The spin of four strongly repelling electrons on a seven-site cluster with 10 bonds

The seven sites have one orbital each, and the 10 bonds are 1–2–3–4–5–6, 2–6, 2–7, 3–6, 3–7 and 5–7. The Hamiltonian is H = −Σ tᵢⱼhᵢⱼ + U Σ nᵢ↑nᵢ↓, where hᵢⱼ = Σσ (c†ᵢσ cⱼσ + h.c.) hops along a bond. The hopping tᵢⱼ is −1.5 on 2–3, and −1 on the other bonds.

This finite Hubbard model holds four electrons, and E(S) is its lowest energy with total spin S. Which spin does the ground state have at large U, and from which U on can that be proved?

Each U that suffices for the proof is rounded up, as are bounds marked ≤. Ratios come from the printed numbers.

The one-electron levels are −2.4549, −1.9663, 0 (three times), 1.0203 and 3.4009. The fully polarized state fills the lowest four, for an energy of −4.4212 at any U. Let T be the hopping, P project on states with no doubly occupied site, and Q = 1 − P. At U = ∞ only PTP is left.

S | multiplets in P | in Q | lowest of T | lowest of PTP
0 | 70 | 126 | −8.8424 | −5.2555
1 | 105 | 105 | −6.8761 | −5.1712
2 | 35 | 0 | −4.4212 | −4.4212

The singlet wins at U = ∞, and since that state feels no repulsion, its energy E* ≈ −5.2555 is an upper bound at every U. For another spin, let γ be the height of PTP above E*, and κ the depth of T below E*, so that Q(H − E*)Q ≥ U − κ. With B = QTP, the Schur complement shows that this spin lies above E* once U > κ + ‖B(PTP − E*)⁻¹B†‖, and more crudely once U > κ + ‖B‖²/γ. For S = 1 the crude value is about 1.6206 + 18.26/0.0843. Keeping all of QHQ gives the exact U at which the spin passes E*. Each value is rounded up and verified (0.04 s in all), and covers every larger U. S = 2 has no states in Q, and stays above E*.

S | κ | γ | ‖B‖² | U that suffices: crude | with the resolvent | with all of QHQ
1 | 1.6206 | 0.0843 | 18.26 | 219 | 73.3 | 68.7

So the ground state is a singlet for every U ≥ 68.7. The crude test asks for 3.2 times that, and the resolvent for 1.07 times. The singlet's own energy is lower at finite U, and an upper bound found at one U holds for all smaller U. Using it in place of E* extends the proof a step at a time.

from U | E(0) ≤ | first other spin to reach it | proved down to U
68.7 | −5.3969 | 1 | 24.2
24.2 | −5.6467 | 1 | 10.1
10.1 | −6.1303 | 1 | 3.36
3.36 | −7.2027 | none | 0

Together these prove S = 0 for all U ≥ 0. Uncertified values of E(S) − E*, for the spins that depend on U, are:

U | S = 0 | S = 1
2 | −2.458 | −1.097
5 | −1.524 | −0.690
10 | −0.883 | −0.395
20 | −0.469 | −0.184
50 | −0.193 | −0.030
100 | −0.098 | 0.026
200 | −0.049 | 0.055

Other electron numbers N < 7 go the same way. Near ties at U = ∞ are left undecided.

N | E* | other S | κ | γ | ‖B‖² | U with the resolvent | with all of QHQ
2 | −4.4212 (S = 1) | 0 | 0.4886 | 0.4393 | 16.91 | 9.26 | 4.35
3 | −5.4221 (S = 1/2) | 3/2 | −1.0009 | 1.0009 | 0.00 | 0 | 0
5 | −4.6375 (S = 1/2) | 3/2 | 2.2386 | 0.0367 | 18.36 | 152 | 147
5 | the same | 5/2 | −0.2163 | 0.2163 | 0.00 | 0 | 0
6 | −3.401 (S = 2 or 3, within 0.01) | – | – | – | – | – | –